Certified correlations of the spin-1 XXZ sawtooth chain

Each cell n ∈ ℤ has spins aₙ and bₙ of length 1 (ħ = 1), and

H = Σₙ [−(aˣₙbˣₙ + aʸₙbʸₙ) − (bˣₙaˣₙ₊₁ + bʸₙaʸₙ₊₁) − 2 (aᶻₙbᶻₙ + bᶻₙaᶻₙ₊₁) + 2 (aˣₙaˣₙ₊₁ + aʸₙaʸₙ₊₁) + 4 aᶻₙaᶻₙ₊₁].

Bound the mean of O = aᶻₙaᶻₙ₊₁, averaged over n, in every ground state, and then other correlations.

Bounds, including those on probabilities, are rounded outwards (lower ones down, upper ones up). Widths and probabilities come from the printed bounds.

The spectrum of O runs from −1 to 1. A matrix-product state of bond dimension χ = 48 has energy at most U = −4.5223 per cell. A ground state of H is a trial state for H + tΣₙO, so if that operator's energy is at least L(t), then t⟨O⟩ ≥ L(t) − U.

For t = 2, that operator is the sum of the translates of

K = −0.445 (aˣ₁bˣ₁ + aʸ₁bʸ₁) − 0.555 (aˣ₂bˣ₂ + aʸ₂bʸ₂) − 0.555 (bˣ₁aˣ₂ + bʸ₁aʸ₂) − 0.445 (bˣ₂aˣ₃ + bʸ₂aʸ₃) − 0.99 aᶻ₁bᶻ₁ − 1.01 aᶻ₂bᶻ₂ − 1.01 bᶻ₁aᶻ₂ − 0.99 bᶻ₂aᶻ₃ + aˣ₁aˣ₂ + aʸ₁aʸ₂ + aˣ₂aˣ₃ + aʸ₂aʸ₃ + 3 aᶻ₁aᶻ₂ + 3 aᶻ₂aᶻ₃.

The lowest sectors of K begin at −6.484 for total Sᶻ = 0, −6.495 for ±1 and −6.494 for ±2. So ⟨O⟩ ≥ (−6.495 + 4.5223)/2 ≥ −0.987.

For t = −2, take

K = −(aˣ₁bˣ₁ + aʸ₁bʸ₁) − (bˣ₁aˣ₂ + bʸ₁aʸ₂) − 2 aᶻ₁bᶻ₁ − 2 bᶻ₁aᶻ₂ + 2 (aˣ₁aˣ₂ + aʸ₁aʸ₂) + 2 aᶻ₁aᶻ₂.

The sectors of K begin at −4 for total Sᶻ = 0, −4 for ±1, −4 for ±2 and −2 for ±3. So ⟨O⟩ ≤ (−4 + 4.5223)/(−2) ≤ −0.261.

Averaged over translations, any state's density matrix on the consecutive sites a₁, b₁, a₂, b₂, a₃, b₃ (written a₁…b₃) has equal marginals on its first and last four spins. Minimizing the energy over all such matrices, at round values of t picked with hindsight from the optimization below, gives:

t | L(t) | ⟨O⟩
−2 | −3.711 | ≤ −0.405
−1 | −3.931 | ≤ −0.591
−0.5 | −4.244 | ≤ −0.556
1 | −5.489 | ≥ −0.967
2 | −6.406 | ≥ −0.942
5 | −9.275 | ≥ −0.951

With t optimized for each side, and shown rounded, the interval closes as follows. Each row rests on separate certificates, which are not printed. Widths are fractions of the operator's spectral range.

best cluster tried of each length, by L(0) | L(0) | best t (lower, upper) | ⟨O⟩ | width | time
a₁b₁a₂ | −5.478 | 28.3, −2.0 | −0.992 to −0.261 | 37% | 0.07 s
a₁…b₂ | −5.476 | 27, −2.0 | −0.992 to −0.261 | 37% | 0.1 s
a₁…a₃ | −4.656 | 2.83, −0.874 | −0.946 to −0.554 | 20% | 0.3 s
a₁…b₃ | −4.627 | 2.36, −0.83 | −0.942 to −0.596 | 17% | 2 s

Without any U, a₁…b₃ allows −1 to 1; with U = −4.166 (χ = 1), −0.997 to −0.276; with U = −4.497 (χ = 2), −0.951 to −0.567.

The same method bounds other means. The last two columns, from the density matrix that gives L(0) and from the trial state, are uncertified.

operator | spectral range | proved on a₁…b₃ | width | at L(0) | trial state
aˣₙbˣₙ + aʸₙbʸₙ | 2.828 | −0.142 to 0.367 | 18% | 0.133 | 0.168
aᶻₙbᶻₙ | 2 | −0.678 to 0.651 | 66% | 0.028 | −0.002
aˣₙaˣₙ₊₁ + aʸₙaʸₙ₊₁ | 2.828 | −0.795 to −0.217 | 20% | −0.510 | −0.326
aᶻₙaᶻₙ₊₁ | 2 | −0.942 to −0.596 | 17% | −0.810 | −0.885
(aᶻₙ)² | 1 | 0.755 to 0.966 | 21% | 0.884 | 0.931
(bᶻₙ)² | 1 | 0.001 to 1 | 99.9% | 0.603 | 0.362
bᶻₙbᶻₙ₊₁ | 2 | −0.980 to 0.997 | 99% | 0.032 | −0.117
bˣₙbˣₙ₊₁ + bʸₙbʸₙ₊₁ | 2.828 | −1.091 to 1.214 | 82% | 0.624 | 1.036
aᶻₙbᶻₙ₊₁ | 2 | −0.652 to 0.671 | 66% | −0.026 | −0.009

These averages over n have consequences. The spin aₙ has z component 0 with mean probability 3.4 to 24.5%. The spin bₙ has z component 0 with mean probability 0.0 to 99.9%. The signs of ⟨aˣₙbˣₙ + aʸₙbʸₙ⟩, ⟨aᶻₙbᶻₙ⟩, ⟨bᶻₙbᶻₙ₊₁⟩, ⟨bˣₙbˣₙ₊₁ + bʸₙbʸₙ₊₁⟩ and ⟨aᶻₙbᶻₙ₊₁⟩ stay open.